From DQG towards DQG+T1+T2, one inequality at a time: acetaldehyde oxide (CH₃CHOO), (6e, 6o)

The model geometry is Cs, with these bond lengths in Å: C1–C2 1.47; C2–O1 1.26; O1–O2 1.32; C1–H1, C1–H2 1.10; C1–H3 1.09; C2–H4 1.09. Angles: O1–C2–C1 120°, O2–O1–C2 118°, H4–C2–C1 126°, H3–C1–C2 112°, H1–C1–C2 109°. Dihedrals: H1–C1–C2–O1 57°, O2–O1–C2–C1 0°, O1–C2–C1–H3 180°, H4–C2–C1–H3 0°. H is the Coulomb Hamiltonian of 6 electrons in the 6 natural orbitals of a ¹A′ CASSCF/cc-pVDZ solution, with 13 inner orbitals (11 a′, 2 a″) kept full. This finite model is defined by its integrals in double precision, and its lower bounds say nothing about the continuum.

Orbitals (Cs labels; main atomic weights):
1 (a′): σ(C1–C2); C1 2p 33%, C2 2p 30%, C1 2s 15%
2 (a′): σ(C1–H3); C1 2p 50%, H3 1s 37%
3 (a″): mixed; O1 2p 52%, C2 2p 36%
4 (a″): π*(C2–O1); C2 2p 59%, O1 2p 29%
5 (a′): σ*(C1–H3); H3 1s 51%, C1 2p 26%
6 (a′): σ*(C1–C2); C1 2p 40%, C2 2p 23%, C2 2s 20%

The determinant Φ with occupations |222000⟩ lies at −227.6189 hartree. E is H's lowest singlet eigenvalue, in millihartree (mEh) from there, and −E will be called the correlation energy. Starting from the DQG lower bound, how much does each short violated inequality of type T1 or T2 buy?

Energy bounds are rounded outwards (lower ones down, upper ones up). The gaps and percentages that follow come from the printed numbers.

⟨H⟩ is linear in the one- and two-electron density matrices (the moments), so its minimum under conditions that every state obeys is a lower bound, here certified in interval arithmetic. The minimizing moments are called the optimum. With annihilators a, occupations n = a†a and their total N, ⟨B†B⟩ ≥ 0 for any linear combination B of monomials aa (D), a†a† (Q) or a†a (G). For aaa (T1) or a†aa (T2), the three-electron terms cancel in ⟨B†B + BB†⟩ ≥ 0. The moments are spin-invariant, and obey the sum rules ⟨X(N − 6)⟩ = ⟨XS_z⟩ = 0 for X = 1 or a†a.

Full CI (95 ¹A′ functions) gives a state Ψ with the leading weights |222000⟩ 0.936, |220200⟩ 0.046, |202020⟩ 0.0053, |022002⟩ 0.0031, |112002⟩ 0.0019, |112020⟩ 0.0018 and occupations 1.985, 1.981, 1.905, 0.096, 0.018, 0.015. Ψ proves E ≤ −70.6398 and is numerically exact, so a lower bound's gap to that is its own slack. DQG gives E ≥ −73.73, a gap of 4.4% of the correlation energy, and DQG+T1+T2 gives E ≥ −70.6691 (0.041%, in 0.6 s). Each step below finds a few monomials that expose a violation in the last optimum, imposes the condition on all their combinations (a small block of its matrix), and minimizes again. Progress is given as a share of the way from DQG to DQG+T1+T2. Moments are uncertified, and those of the DQG optimum include the occupations 1.983, 1.981, 1.903, 0.098, 0.019, 0.017.

Step 1. The optimum violates T2 on orbitals 3 [mixed], 4 [π*(C2–O1)] and 5 [σ*(C1–H3)]. Take B₁ = a†₅↓a₃↓a₃↑ and B₂ = a†₅↓a₄↓a₄↑ (braces are anticommutators).
rounded mean of | Ψ | DQG
{B₁†, B₁} = n₃↑n₃↓(1−n₅↓) + (1−n₃↑)(1−n₃↓)n₅↓ = n₅↓ + n₃↑n₃↓ − n₃↑n₅↓ − n₃↓n₅↓ | 0.9435 | 0.9521
{B₂†, B₂} = n₄↑n₄↓(1−n₅↓) + (1−n₄↑)(1−n₄↓)n₅↓ | 0.0552 | 0.0462
{B₁†, B₂} = [(1−n₅↓) + n₅↓]a†₃↑a†₃↓a₄↓a₄↑ = a†₃↑a†₃↓a₄↓a₄↑ | −0.2111 | −0.2131
In the last column the cross term's size exceeds the Cauchy–Schwarz limit √(0.9521×0.0462) = 0.2097. For B = B₁ + 5B₂, ⟨B†B + BB†⟩ = 0.9521 + 25×0.0462 − 10×0.2131 = −0.0239, against 0.2125 in Ψ. Then E ≥ −73.73, with no visible gain.

Step 2. The optimum violates T1 on orbitals 1 [σ(C1–C2)], 3 [mixed], 4 [π*(C2–O1)] and 6 [σ*(C1–C2)]. Take B₁ = a₆↑a₃↓a₃↑ and B₂ = a₄↑a₃↑a₁↓.
rounded mean of | Ψ | after step 1
{B₁†, B₁} = n₃↑n₃↓n₆↑ + (1−n₃↑)(1−n₃↓)(1−n₆↑) = 1 − n₃↑ − n₃↓ − n₆↑ + n₃↑n₃↓ + n₃↑n₆↑ + n₃↓n₆↑ | 0.0531 | 0.0522
{B₂†, B₂} = n₁↓n₃↑n₄↑ + (1−n₁↓)(1−n₃↑)(1−n₄↑) | 0.0005 | −0.0002
{B₁†, B₂} = −[n₃↑ + (1−n₃↑)]a†₃↓a†₆↑a₄↑a₁↓ = −a†₃↓a†₆↑a₄↑a₁↓ | −0.0041 | −0.0069
The last column's −0.0002 for B₂ is already impossible, and the cross term makes it worse. For B = B₁ + 5B₂, ⟨B†B + BB†⟩ = 0.0522 − 25×0.0002 − 10×0.0069 = −0.0218, against 0.0246 in Ψ. Then E ≥ −73.60, up by 0.13, and 4.2% of the way.

Step 3. The optimum violates T2 on orbitals 1 [σ(C1–C2)], 3 [mixed], 5 [σ*(C1–H3)] and 6 [σ*(C1–C2)]. Take B₁ = a†₃↓a₅↓a₁↑ and B₂ = a†₃↓a₆↓a₁↑.
rounded mean of | Ψ | after step 2
{B₁†, B₁} = n₁↑(1−n₃↓)n₅↓ + (1−n₁↑)n₃↓(1−n₅↓) = n₃↓ − n₁↑n₃↓ + n₁↑n₅↓ − n₃↓n₅↓ | 0.0051 | 0.0058
{B₂†, B₂} = n₁↑(1−n₃↓)n₆↓ + (1−n₁↑)n₃↓(1−n₆↓) | 0.0023 | 0.0002
{B₁†, B₂} = [n₁↑(1−n₃↓) − (1−n₁↑)n₃↓]a†₅↓a₆↓ = (n₁↑ − n₃↓)a†₅↓a₆↓ | 0.0013 | 0.0027
In the last column the cross term's size exceeds the Cauchy–Schwarz limit √(0.0058×0.0002) = 0.0011. For B = B₁ − 2B₂, ⟨B†B + BB†⟩ = 0.0058 + 4×0.0002 − 4×0.0027 = −0.0042, against 0.0091 in Ψ. Then E ≥ −73.59, up by 0.01, and 4.6% of the way.

Step 4. The optimum violates T1 on orbitals 1 [σ(C1–C2)], 2 [σ(C1–H3)] and 5 [σ*(C1–H3)]. Take B₁ = a₅↑a₁↓a₁↑ and B₂ = a₅↑a₂↑a₁↓.
rounded mean of | Ψ | after step 3
{B₁†, B₁} = n₁↑n₁↓n₅↑ + (1−n₁↑)(1−n₁↓)(1−n₅↑) = 1 − n₁↑ − n₁↓ − n₅↑ + n₁↑n₁↓ + n₁↑n₅↑ + n₁↓n₅↑ | 0.0097 | 0.0087
{B₂†, B₂} = n₁↓n₂↑n₅↑ + (1−n₁↓)(1−n₂↑)(1−n₅↑) | 0.0021 | 0.0012
{B₁†, B₂} = −[n₁↓n₅↑ − (1−n₁↓)(1−n₅↑)]a†₁↑a₂↑ = (1 − n₁↓ − n₅↑)a†₁↑a₂↑ | −0.0044 | −0.0043
In the last column the cross term's size exceeds the Cauchy–Schwarz limit √(0.0087×0.0012) = 0.0032. For B = B₁ + 2B₂, ⟨B†B + BB†⟩ = 0.0087 + 4×0.0012 − 4×0.0043 = −0.0037, against 0.0005 in Ψ. Then E ≥ −73.46, up by 0.13, and 8.8% of the way.

Step 5. The optimum violates T1 on orbitals 1 [σ(C1–C2)], 2 [σ(C1–H3)], 3 [mixed], 4 [π*(C2–O1)] and 6 [σ*(C1–C2)]. Take B₁ = a₆↓a₆↑a₃↑, B₂ = a₆↑a₄↓a₂↑ and B₃ = a₆↑a₄↓a₁↑.
rounded mean of | Ψ | after step 4
{B₁†, B₁} = n₃↑n₆↑n₆↓ + (1−n₃↑)(1−n₆↑)(1−n₆↓) = 1 − n₃↑ − n₆↑ − n₆↓ + n₃↑n₆↑ + n₃↑n₆↓ + n₆↑n₆↓ | 0.0522 | 0.0526
{B₂†, B₂} = n₂↑n₄↓n₆↑ + (1−n₂↑)(1−n₄↓)(1−n₆↑) | 0.0074 | 0.0055
{B₃†, B₃} = n₁↑n₄↓n₆↑ + (1−n₁↑)(1−n₄↓)(1−n₆↑) | 0.0026 | 0.0018
{B₁†, B₂} = −[n₆↑ + (1−n₆↑)]a†₃↑a†₆↓a₄↓a₂↑ = −a†₃↑a†₆↓a₄↓a₂↑ | −0.0024 | −0.0035
{B₁†, B₃} = −[n₆↑ + (1−n₆↑)]a†₃↑a†₆↓a₄↓a₁↑ = −a†₃↑a†₆↓a₄↓a₁↑ | −0.0041 | −0.0063
{B₂†, B₃} = [n₄↓n₆↑ − (1−n₄↓)(1−n₆↑)]a†₂↑a₁↑ = −(1 − n₄↓ − n₆↑)a†₂↑a₁↑ | −0.0033 | −0.0035
For B = B₁ + 2B₂ + 4B₃, the last column gives ⟨B†B + BB†⟩ = 0.0526 + 4×0.0055 + 16×0.0018 − 4×0.0035 − 8×0.0063 − 16×0.0035 = −0.0170, against 0.0282 in Ψ. Then E ≥ −73.39, up by 0.07, and 11% of the way.

Step 6. The optimum violates T2 on orbitals 1 [σ(C1–C2)], 3 [mixed], 4 [π*(C2–O1)] and 6 [σ*(C1–C2)]. Take B₁ = a†₄↓a₆↑a₃↑ and B₂ = a†₄↓a₄↑a₁↑.
rounded mean of | Ψ | after step 5
{B₁†, B₁} = n₃↑(1−n₄↓)n₆↑ + (1−n₃↑)n₄↓(1−n₆↑) = n₄↓ − n₃↑n₄↓ + n₃↑n₆↑ − n₄↓n₆↑ | 0.0531 | 0.0514
{B₂†, B₂} = n₁↑n₄↑(1−n₄↓) + (1−n₁↑)(1−n₄↑)n₄↓ | 0.0008 | 0.0001
{B₁†, B₂} = [(1−n₄↓) + n₄↓]a†₃↑a†₆↑a₄↑a₁↑ = a†₃↑a†₆↑a₄↑a₁↑ | 0.0049 | 0.0063
In the last column the cross term's size exceeds the Cauchy–Schwarz limit √(0.0514×0.0001) = 0.0023. For B = B₁ − 6B₂, ⟨B†B + BB†⟩ = 0.0514 + 36×0.0001 − 12×0.0063 = −0.0206, against 0.0231 in Ψ. Then E ≥ −73.36, up by 0.03, and 12% of the way.

Step 7. The optimum violates T2 on orbitals 3 [mixed], 4 [π*(C2–O1)] and 6 [σ*(C1–C2)]. Take B₁ = a†₃↓a₆↑a₄↑, B₂ = a†₄↓a₆↑a₃↑ and B₃ = a†₆↓a₄↑a₃↑.
rounded mean of | Ψ | after step 6
{B₁†, B₁} = (1−n₃↓)n₄↑n₆↑ + n₃↓(1−n₄↑)(1−n₆↑) = n₃↓ − n₃↓n₄↑ − n₃↓n₆↑ + n₄↑n₆↑ | 0.9453 | 0.9472
{B₂†, B₂} = n₃↑(1−n₄↓)n₆↑ + (1−n₃↑)n₄↓(1−n₆↑) | 0.0531 | 0.0513
{B₃†, B₃} = n₃↑n₄↑(1−n₆↓) + (1−n₃↑)(1−n₄↑)n₆↓ | 0.0002 | −0.0002
{B₁†, B₂} = −[n₆↑ + (1−n₆↑)]a†₄↑a†₄↓a₃↓a₃↑ = −a†₄↑a†₄↓a₃↓a₃↑ | 0.2111 | 0.2128
{B₁†, B₃} = [n₄↑ + (1−n₄↑)]a†₆↑a†₆↓a₃↓a₃↑ = a†₆↑a†₆↓a₃↓a₃↑ | −0.0023 | 0.0034
{B₂†, B₃} = −[n₃↑ + (1−n₃↑)]a†₆↑a†₆↓a₄↓a₄↑ = −a†₆↑a†₆↓a₄↓a₄↑ | −0.0014 | −0.0013
The last column's −0.0002 for B₃ is already impossible, and the cross terms make it worse. For B = B₁ − 4B₂ − 8B₃, ⟨B†B + BB†⟩ = 0.9472 + 16×0.0513 − 64×0.0002 − 8×0.2128 − 16×0.0034 − 64×0.0013 = −0.0848, against 0.0661 in Ψ. Then E ≥ −73.26, up by 0.10, and 15% of the way.

Step 8. The optimum violates T1 on orbitals 1 [σ(C1–C2)], 2 [σ(C1–H3)], 3 [mixed] and 6 [σ*(C1–C2)]. Take B₁ = a₆↑a₃↑a₂↑ and B₂ = a₆↑a₃↑a₁↑.
rounded mean of | Ψ | after step 7
{B₁†, B₁} = n₂↑n₃↑n₆↑ + (1−n₂↑)(1−n₃↑)(1−n₆↑) = 1 − n₂↑ − n₃↑ − n₆↑ + n₂↑n₃↑ + n₂↑n₆↑ + n₃↑n₆↑ | 0.0051 | 0.0070
{B₂†, B₂} = n₁↑n₃↑n₆↑ + (1−n₁↑)(1−n₃↑)(1−n₆↑) | 0.0021 | 0.0024
{B₁†, B₂} = [n₃↑n₆↑ − (1−n₃↑)(1−n₆↑)]a†₂↑a₁↑ = −(1 − n₃↑ − n₆↑)a†₂↑a₁↑ | −0.0030 | −0.0048
In the last column the cross term's size exceeds the Cauchy–Schwarz limit √(0.0070×0.0024) = 0.0041. For B = B₁ + 2B₂, ⟨B†B + BB†⟩ = 0.0070 + 4×0.0024 − 4×0.0048 = −0.0026, against 0.0015 in Ψ. Then E ≥ −73.20, up by 0.06, and 17% of the way.

Some later steps, taken in the same way:
step | type | the block's lowest eigenvalue | E ≥ | of the way | gap over −E
10 | T2 | −0.00045 | −73.17 | 18% | 3.6%
15 | T1 | −0.00061 | −72.92 | 26% | 3.2%
20 | T1 | −0.00048 | −72.77 | 31% | 3.0%
30 | T1 | −0.00040 | −72.40 | 43% | 2.5%
40 | T2 | −0.00024 | −72.16 | 51% | 2.2%

At step 10, withdrawing the block of step 1, 2, 3, 4, 5, 6, 7 or 8 would cost under 0.01, 0.05, under 0.01, 0.18, 0.14, under 0.01, 0.16 or 0.07 mEh. After step 40, the whole matrices still have an eigenvalue of −0.0020 in T1 and −0.0029 in T2.